An electron and a repulsive charge in a disc with a magnetic field and a flux line: local-energy bounds

In effective atomic units, H = ½(−i∇ + A)² + 1/r acts in the 2D continuum region r < 10, with ψ = 0 at r = 10. The vector potential A_φ = 0.025r + 0.5/r describes a uniform field B = 0.05 and a line of 0.5 flux quanta at the centre. States go as e^(imφ). The wave function is regular at r = 0. Bound E, the lowest level with m = −2, from both sides. Levels are counted within that sector.

Bounds, including intermediate ones, are rounded outwards (lower ones down, upper ones up). Gaps and shortfalls come from the printed numbers.

Here ½(m/r + A_φ)² = 1.125/r² − 0.0375 + 0.0003125r², so the kinetic energy has angular momentum 3/2. Since 1/r − 0.0375 + 0.0003125r² ≥ 0.09375, and the lowest level without it is at least 0.1009, E ≥ 0.1946.

Put r = 10x and write the radial function as r^(3/2) f(x). On 0 < x < 1,
  Hf = [−4x f″ − 16f′ + (80 − 30x + 25x³)f]/(800x).
The boundary condition is f(1) = 0. If f > 0 inside, E lies between the extremes of the local energy e = Hf/f (Barta). For e to stay finite, f needs f′(0) = 5f(0) (the cusp) and f″(1) = −4f′(1).

For f = a₀ + a₁x + a₂x² + a₃x³ that means 5a₀ − a₁ = 0, a₀ + a₁ + a₂ + a₃ = 0 and 2a₁ + 5a₂ + 9a₃ = 0, so f = 1 + 5x − 11x² + 5x³ = (1 − x)(1 + 6x − 5x²). Then e = (162 − 116x + 35x² + 30x³ − 25x⁴)/(160 + 960x − 800x²), which is least near x = 0.75 and greatest at x = 0, so 0.231 ≤ E ≤ 1.0125.

Degree 6 allows:
  f = (1 − x)(1 + 6x + 11x² + x³ − 29x⁴ + 15x⁵) = 1 + 5x + 5x² − 10x³ − 30x⁴ + 44x⁵ − 15x⁶,
  f′ = 5 + 10x − 30x² − 120x³ + 220x⁴ − 90x⁵,
  f″ = 10 − 60x − 360x² + 880x³ − 450x⁴,
  800x·Hf = 170x + 970x² + 2435x³ − 9015x⁴ + 7785x⁵ − 2770x⁶ − 300x⁷ + 1100x⁸ − 375x⁹,
  e = (34 + 228x + 715x² − 1088x³ + 469x⁴ − 85x⁵ − 145x⁶ + 75x⁷)/(160 + 960x + 1760x² + 160x³ − 4640x⁴ + 2400x⁵).
Expand both polynomials in x^j(1 − x)^(7 − j):
j | numerator | denominator | ratio
0 | 34 | 160 | 0.2125
1 | 466 | 2080 | 0.2240
2 | 2797 | 10880 | 0.2571
3 | 7097 | 28960 | 0.2451
4 | 9017 | 38400 | 0.2348
5 | 6078 | 24800 | 0.2451
6 | 1921 | 7200 | 0.2668
7 | 203 | 800 | 0.2538
The denominators are positive, so f has no other zero and e is a weighted mean of the ratios. Rows 0 and 6, rounded outwards, prove 0.2125 ≤ E ≤ 0.2669.

Degree 8 does better:
  f = (1 − x)(3 + 18x + 31x² − 3x³ − 47x⁴ − 48x⁵ + 91x⁶ − 31x⁷) = 3 + 15x + 13x² − 34x³ − 44x⁴ − x⁵ + 139x⁶ − 122x⁷ + 31x⁸,
  f′ = 15 + 26x − 102x² − 176x³ − 5x⁴ + 834x⁵ − 854x⁶ + 248x⁷,
  f″ = 26 − 204x − 528x² − 20x³ + 4170x⁴ − 5124x⁵ + 1736x⁶,
  800x·Hf = 590x + 3038x² + 1893x³ − 1965x⁴ − 28459x⁵ + 44460x⁶ − 25942x⁷ + 6115x⁸ + 2545x⁹ − 3050x¹⁰ + 775x¹¹,
  e = (590 + 3628x + 5521x² + 3556x³ − 24903x⁴ + 19557x⁵ − 6385x⁶ − 270x⁷ + 2275x⁸ − 775x⁹)/(2400 + 14400x + 24800x² − 2400x³ − 37600x⁴ − 38400x⁵ + 72800x⁶ − 24800x⁷).
Expand both polynomials in x^j(1 − x)^(9 − j):
j | numerator | denominator | ratio
0 | 590 | 2400 | 0.24583
1 | 8938 | 36000 | 0.24828
2 | 55785 | 226400 | 0.24640
3 | 193347 | 776000 | 0.24916
4 | 389882 | 1577600 | 0.24714
5 | 469917 | 1916000 | 0.24526
6 | 339896 | 1371200 | 0.24788
7 | 140992 | 561600 | 0.25105
8 | 30610 | 123200 | 0.24846
9 | 2794 | 11200 | 0.24946
Rows 5 and 7, rounded outwards, prove 0.24525 ≤ E ≤ 0.25106. Subdivision sharpens that to 0.24583 ≤ E ≤ 0.24947, with e least at x = 0.

The next level in the sector is Δ ≈ 0.245 higher. Polynomials fitted to flatten e about a numerical solution's energy, checked exactly, give:
degree | lower | upper | gap/Δ | seconds
5 | 0.203 | 0.303 | 0.41 | 0.008
7 | 0.2455 | 0.2513 | 0.024 | 0.01
9 | 0.24805 | 0.24831 | 0.0011 | 0.01
11 | 0.2481722 | 0.2481811 | 3.6e-5 | 0.02
14 | 0.248176630 | 0.248176646 | 6.5e-8 | 0.02

At E ≈ 0.2482 the eigenfunction's series begins 1 + 5x + 4.29x² − 11.1x³ − 16.5x⁴ + 8.42x⁵, and f/3 begins 1 + 5x + 4.33x² − 11.3x³ − 14.7x⁴ − 0.333x⁵. The printed f of degree 8 has ⟨r⟩ ≈ 6.526, against 6.518 for the eigenfunction (both uncertified). Its bounds are 0.015 Δ apart, while its mean energy is only 6.9e-6 Δ above E (from unrounded values). The comparison bound falls short of the best upper bound by 0.22 Δ (potential's minimum).

Local-energy bounds on the same level as the outer wall moves:
outer wall's r | lower | upper
7 | 0.42380 | 0.42381
9 | 0.28921 | 0.28922
10 | 0.24817 | 0.24818
13 | 0.17555 | 0.17556